Lattice gas on the ruby lattice, with a hard core, V₂, V₃, V₄ and V₅

The infinite ruby lattice has sites (−1,−1), (2,−1), (1,1), (3,1), (−1,2), (1,3), repeated with periods (5,0) and (0,5), with metric R² = x² + xy + y². Each site has an occupation n = 0 or 1, and H = Σ V nᵢnⱼ, counting each pair once, with couplings labelled by symmetry class. No two particles may form a pair of class 1.

class | R² | example | pairs per site
1 | 3 | (2,−1) to (1,1) | 1
2 | 4 | (1,1) to (3,1) | 1
3 | 7 | (4,−1) to (1,1) | 1
4 | 9 | (−2,1) to (1,1) | 1
5 | 12 | (−1,−1) to (1,1) | 1/2

Bound the least energy per site E₀ at each density θ from 0 to close packing, for (V₂, V₃, V₄, V₅) = (3, 3, 3, 2), (5, 4, 3, 3), (12, 7, 7, 5) and (20, 6, 3, 4).

With spatial averages θ = ⟨n⟩ and P = ⟨nᵢnⱼ⟩, the energy per site is E = V₂P₂ + V₃P₃ + V₄P₄ + (1/2)V₅P₅. An inequality that holds in every state of a small cluster can be averaged over all the cluster's symmetry images. That makes it a linear constraint on these moments in any configuration, periodic or not. Below, a, b, c, … are the values on a cluster's sites, in order, and brackets give the classes of their pairs. Coexisting domains of two structures attain the chord between their points (θ, E). Kanamori's method proves a chord to be E₀ by writing E minus the chord as a sum of nonnegative terms.

For (3, 3, 3, 2), E = 3P₂ + 3P₃ + 3P₄ + P₅. A search of periodic cells suggests these structures, with moments (θ, P₂, P₃, P₄, P₅):
I: the empty lattice; (0, 0, 0, 0, 0); E = 0
II: particles only where y ≡ 3 mod 5 (6-site cell); (1/6, 0, 0, 0, 0); E = 0
III: particles only at (−1,−1), (4,−1), (8,1), (−6,2), (1,3), (−3,4), with periods (5,5), (10,−10) (24-site cell); (1/4, 0, 0, 0, 1/6); E = 1/6
IV: particles only at (−1,−1), (1,1), (2,4), (3,6), with periods (5,0), (−5,10) (12-site cell); (1/3, 0, 1/6, 0, 1/3); E = 5/6
V: particles only where x ≡ 1, 3 mod 5 (6-site cell); (1/2, 1/2, 0, 1/2, 0); E = 3

Chord I–II is exact, as E = 3P₂ + 3P₃ + 3P₄ + P₅ ≥ 0.
On the regular hexagon a (1,−2), b (−1,−1), c (2,−1), d (−2,1), e (1,1), f (−1,2) [ab, ac, bd, ce, df, ef excluded; ad, ae, bc, bf, cf, de in class 4; af, be, cd in 5], the integer N = a+b+c+d+e+f has ⟨N⟩ = 6θ and ⟨N²⟩ = 6θ + 12P₄ + 6P₅, so (N−1)(N−2) ≥ 0 gives L₁ = 1 − 6θ + 6P₄ + 3P₅ ≥ 0.
Chord II–III is exact, as E − (2θ − 1/3) = (1/3)L₁ + 3P₂ + 3P₃ + P₄ ≥ 0.
On the rectangle a (2,−1), b (4,−1), c (1,1), d (3,1) [ac, bd excluded; ab, cd in 2; ad, bc in 3], N = a+b+c+d has ⟨N⟩ = 4θ and ⟨N²⟩ = 4θ + 4P₂ + 4P₃, so (N−1)(N−2) ≥ 0 gives L₂ = 1 − 4θ + 2P₂ + 2P₃ ≥ 0.
Chord III–IV is exact, as E − (8θ − 11/6) = (1/3)L₁ + (3/2)L₂ + P₄ ≥ 0.
On (2,−1), (−2,1), (1,1) [ac excluded; bc in 4; ab in 5], (a−b+c)(a−b+c−1) ≥ 0 gives L₃ = θ − P₄ − P₅ ≥ 0.
On a (2,−1), b (−2,1), c (1,1), d (−1,2) [ac, bd, cd excluded; ad, bc in 4; ab in 5], N = a+b+c+d has ⟨N⟩ = 4θ and ⟨N²⟩ = 4θ + 4P₄ + 2P₅, so (N−1)(N−2) ≥ 0 gives L₄ = 1 − 4θ + 2P₄ + P₅ ≥ 0.
Chord IV–V is exact, as E − (13θ − 7/2) = (3/2)L₂ + L₃ + 2L₄ ≥ 0.
Also 1/2 − θ = L₃ + (1/2)L₄ + (1/2)P₅, so V is close-packed.

So at chemical potential μ the ground state has θ = 1/6 for 0 < μ < 2, θ = 1/4 for 2 < μ < 8 and θ = 1/3 for 8 < μ < 13. A linear program at fixed θ also bounds E₀, starting from the range that the one-site moment leaves each term alone (Fréchet's inequalities). The table gives its bound at the θ of II, III, IV and V as larger clusters are admitted, and the worst gap there, relative to |E| = 3 of V.

θ | 1/6 | 1/4 | 1/3 | 1/2 | gap
each term alone (Fréchet) | 0 | 0 | 0 | 0 | 100%
plus L on ≤ 3 sites | 0 | 0 | 0 | 0 | 100%
plus L on ≤ 4 sites | 0 | 0 | 5/6 | 3 | 5.6%
plus L on ≤ 6 sites | 0 | 1/6 | 5/6 | 3 | 0

For (5, 4, 3, 3), E = 5P₂ + 4P₃ + 3P₄ + (3/2)P₅. The candidates are:
I: θ = 0, E = 0
II: θ = 1/6, E = 0
VI: particles only at (−1,−3), (1,1), (2,4), with periods (5,0), (−5,10) (12-site cell); (1/4, 0, 0, 1/12, 0); E = 1/4
IV: θ = 1/3, E = 7/6
VII: particles only where y ≡ 1, 4, 7, 8 mod 10 (12-site cell); (1/2, 1/6, 1/3, 1/2, 0); E = 11/3

Chord I–II is exact, as E = 5P₂ + 4P₃ + 3P₄ + (3/2)P₅ ≥ 0.
Chord II–VI is exact, as E − (3θ − 1/2) = (1/2)L₁ + 5P₂ + 4P₃ ≥ 0.
Chord VI–IV is exact, as E − (11θ − 5/2) = (1/2)L₁ + 2L₂ + P₂ ≥ 0.
On (1,1), (3,1), (1,3) [all pairs in class 2], (a+b+c−1)(a+b+c−2) ≥ 0 gives L₅ = 1 − 3θ + 3P₂ ≥ 0.
Chord IV–VII is exact, as E − (15θ − 23/6) = 2L₂ + (3/2)L₄ + (1/3)L₅ ≥ 0.
So θ = 1/6 for 0 < μ < 3, θ = 1/4 for 3 < μ < 11 and θ = 1/3 for 11 < μ < 15. At θ = 1/2 the linear program's bound, with Fréchet's inequalities always kept, drops from 11/3 to 7/3 without L₂, 19/6 without L₄ and 7/2 without L₅. No other single L matters there.

For (12, 7, 7, 5), E = 12P₂ + 7P₃ + 7P₄ + (5/2)P₅. The candidates are:
I: θ = 0, E = 0
II: θ = 1/6, E = 0
III: θ = 1/4, E = 5/12
IV: θ = 1/3, E = 2
VII: θ = 1/2, E = 47/6

Chord I–II is exact, as E = 12P₂ + 7P₃ + 7P₄ + (5/2)P₅ ≥ 0.
Chord II–III is exact, as E − (5θ − 5/6) = (5/6)L₁ + 12P₂ + 7P₃ + 2P₄ ≥ 0.
Chord III–IV is exact, as E − (19θ − 13/3) = (5/6)L₁ + (7/2)L₂ + 5P₂ + 2P₄ ≥ 0.
Chord IV–VII is exact, as E − (35θ − 29/3) = (7/2)L₂ + 2L₃ + (9/2)L₄ + (5/3)L₅ ≥ 0.
So θ = 1/6 for 0 < μ < 5, θ = 1/4 for 5 < μ < 19 and θ = 1/3 for 19 < μ < 35. At θ = 1/2 the linear program's bound drops from 47/6 to 11/2 without L₂, 22/3 without L₃, 19/3 without L₄ and 7 without L₅. No other single L matters there.

For (20, 6, 3, 4), E = 20P₂ + 6P₃ + 3P₄ + 2P₅. The candidates are:
I: θ = 0, E = 0
II: θ = 1/6, E = 0
VI: θ = 1/4, E = 1/4
VIII: particles only at (−1,−1), (−1,2), (1,3), (3,6), with periods (5,0), (−5,10) (12-site cell); (1/3, 0, 1/6, 1/6, 0); E = 3/2
VII: θ = 1/2, E = 41/6

Chord I–II is exact, as E = 20P₂ + 6P₃ + 3P₄ + 2P₅ ≥ 0.
Chord II–VI is exact, as E − (3θ − 1/2) = (1/2)L₁ + 20P₂ + 6P₃ + (1/2)P₅ ≥ 0.
Chord VI–VIII is exact, as E − (15θ − 7/2) = (1/2)L₁ + 3L₂ + 14P₂ + (1/2)P₅ ≥ 0.
Chord VIII–VII is exact, as E − (32θ − 55/6) = 3L₂ + (3/2)L₄ + (14/3)L₅ + (1/2)P₅ ≥ 0.
So θ = 1/6 for 0 < μ < 3, θ = 1/4 for 3 < μ < 15 and θ = 1/3 for 15 < μ < 32. At θ = 1/2 the linear program's bound drops from 41/6 to 29/6 without L₂, 19/3 without L₄ and 9/2 without L₅. No other single L matters there.

The searches whose results were kept took 0.01 s, with candidate clusters and inequalities already listed.